Eight bosons on Haldane's sphere at 2l = 27 with softened Coulomb repulsion

N = 8 bosons share the 28 orbitals of one Landau level on a sphere, a finite shell with l = 27/2. That is one flux quantum below the value 2l = 4 N − 4 of Laughlin's ν = 1/4 state. With n_m the number of pairs of angular momentum 2l − m (m even), and Haldane's pseudopotentials V_m as coefficients,
H = 0.5584 n₀ + 0.3248 n₂ + 0.2507 n₄ + 0.2135 n₆ + 0.1909 n₈ + 0.1756 n₁₀ + 0.1647 n₁₂ + 0.1566 n₁₄ + 0.1505 n₁₆ + 0.1459 n₁₈ + 0.1424 n₂₀ + 0.1399 n₂₂ + 0.1383 n₂₄ + 0.1374 n₂₆.
These are the rounded values for 1/√(r² + 1) (in units of e²/εℓ) in the n = 0 Landau level, with r the chord in magnetic lengths ℓ and radius √(27/2). There is no neutralizing background. Bound the ground-state energy E.

Bounds are rounded outwards (lower ones down, upper ones up), and the certificate's constant down. Gaps come from the printed numbers.

The 14 numbers n_m ≥ 0 sum to 28. Spread evenly over the pair states they give 7.066, the mean energy of all 2.4×10⁷ states. The occupations 1000002000000200000002000001 of the L_z orbitals give E ≤ 6.211. An unrestricted condensate (0.3 s) gives E ≤ 6.660. The best vector in 361,384 occupation states (74 s) gives E ≤ 5.447. Gaps to the best upper bound are given as shares of the 1.619 gained below that mean.

Minimizing ⟨H⟩ over mean n_m, under conditions that every state obeys, bounds E from below. The rank-k density multipole has the square G_k = 8 + 2 Σ R_k(m) n_m ≥ 0, where the 6j symbol in R_k(m) = 28(−1)^m{27/2 27/2 27−m; 27/2 27/2 k} makes it a polynomial in x = (27 − m)(28 − m)/391.5 − 1: R₁ = x, R₂ = (783 x² + 2 x − 261)/520.
With G₁ alone, the minimum 5.087 has n₈ = 414/37 and n₁₀ = 622/37, where R₁ ≈ −0.029, −0.218 and G₁ = 0. Dually, with rounded multipliers, every V_m ≥ 0.1932 + 0.0809 R₁, and Σ R_k n_m ≥ −4, so E ≥ 28·0.1932 − 4·0.0809 ≥ 5.086.
With G₁ and G₂ alone, the minimum 5.321 has n₆ ≈ 13.85, n₈ ≈ 7.86 and n₂₆ ≈ 6.30, where R₂ ≈ −0.452, −0.501, 0.985 and G₁ = G₂ = 0. Dually, again with rounded multipliers, every V_m ≥ 0.2087 + 0.1011 R₁ + 0.0297 R₂, so E ≥ 28·0.2087 − 4·0.1308 ≥ 5.320.
With G₁, …, G₃ alone, the minimum 5.383 has n₄ ≈ 2.85, n₆ ≈ 14.54, n₁₆ ≈ 3.63 and n₁₈ ≈ 6.98, where R₃ ≈ −0.449, −0.264, 0.271, 0.018 and G₁ = G₂ = G₃ = 0.
Each row gives the bound, and the multipole that its minimum violates most, both from unrounded n_m.
conditions | E ≥ | gap | worst multipole | time
G_k, k ≤ 1 | 5.087 | 22% | G₂ = −18 | <1 ms
G_k, k ≤ 2 | 5.321 | 7.8% | G₇ = −11 | 1 ms
G_k, k ≤ 3 | 5.383 | 4.0% | G₇ = −1.1 | 2 ms
G_k, k ≤ 4 | 5.383 | 4.0% | G₇ = −1.1 | 2 ms
G_k, k ≤ 5 | 5.383 | 4.0% | G₇ = −1.1 | 2 ms
G_k, k ≤ 6 | 5.383 | 4.0% | G₇ = −1.1 | 3 ms
G_k, k ≤ 8 | 5.383 | 4.0% | G₁₂ = −0.41 | 4 ms
G_k, k ≤ 10 | 5.383 | 4.0% | G₁₂ = −0.41 | 5 ms
G_k, k ≤ 12 | 5.383 | 4.0% | all ≥ 0 | 7 ms
Onsager's choice, subtracting the potential's own multipole expansion, gives 4.945 (gap 31%).

A rounded certificate for the full linear program subtracts
0.0622 G₁ + 0.027 G₂ + 0.0084 G₃ + 0.0007 G₇
from H, leaving the constant −0.78640 and pair energies ≥ 0.22029. So E ≥ 28·0.22029 − 0.78640 ≥ 5.381. The best trial state's excess of 0.066 over that sits, by unrounded values, in G₃ (30%), G₂ (23%), n₂ (15%), G₁ (10%), G₇ (8%) and n₈ (3%), with the other 11% in smaller terms. The unrounded certificate, which isn't printed, proves the stronger 5.383.

In all, 5.383 ≤ E ≤ 5.447, with the lower bound from the unrounded certificate.

The mean n_m for m ≤ 18 at each optimum, and the structure factor from all the unrounded n_m (uncertified):
m | x | spread evenly | linear program | best trial
0 | 0.93 | 3.79 | 0 | 0.0001
2 | 0.66 | 3.52 | 0 | 0.52
4 | 0.41 | 3.24 | 2.98 | 6.35
6 | 0.18 | 2.97 | 14.25 | 5.18
8 | −0.03 | 2.69 | 0 | 3.13
10 | −0.22 | 2.41 | 0 | 2.06
12 | −0.39 | 2.14 | 0.47 | 1.82
14 | −0.54 | 1.86 | 0.45 | 1.96
16 | −0.66 | 1.59 | 2.05 | 2.08
18 | −0.77 | 1.31 | 7.80 | 1.92
G_k/8 for k = 1, …, 12, linear program: 0, 0, 0, 0.89, 3.22, 0.39, 0, 0.98, 0.97, 2.20, 0.73, 0.
Best trial: 0.01, 0.07, 0.29, 1.04, 1.73, 1.16, 0.90, 0.77, 0.81, 0.94, 1.09, 1.23.

Adding ⟨H⟩ ≤ 5.447 and extremizing each quantity proves that every ground state has ⟨n₀⟩ ≤ 0.38, ⟨n₂⟩ ≤ 2.40, ⟨G₅⟩ ≤ 26.53 and G₁ ≤ 1.02. As L(L + 1) = 195.75 G₁, its angular momentum is L ≤ 13, out of a possible 108.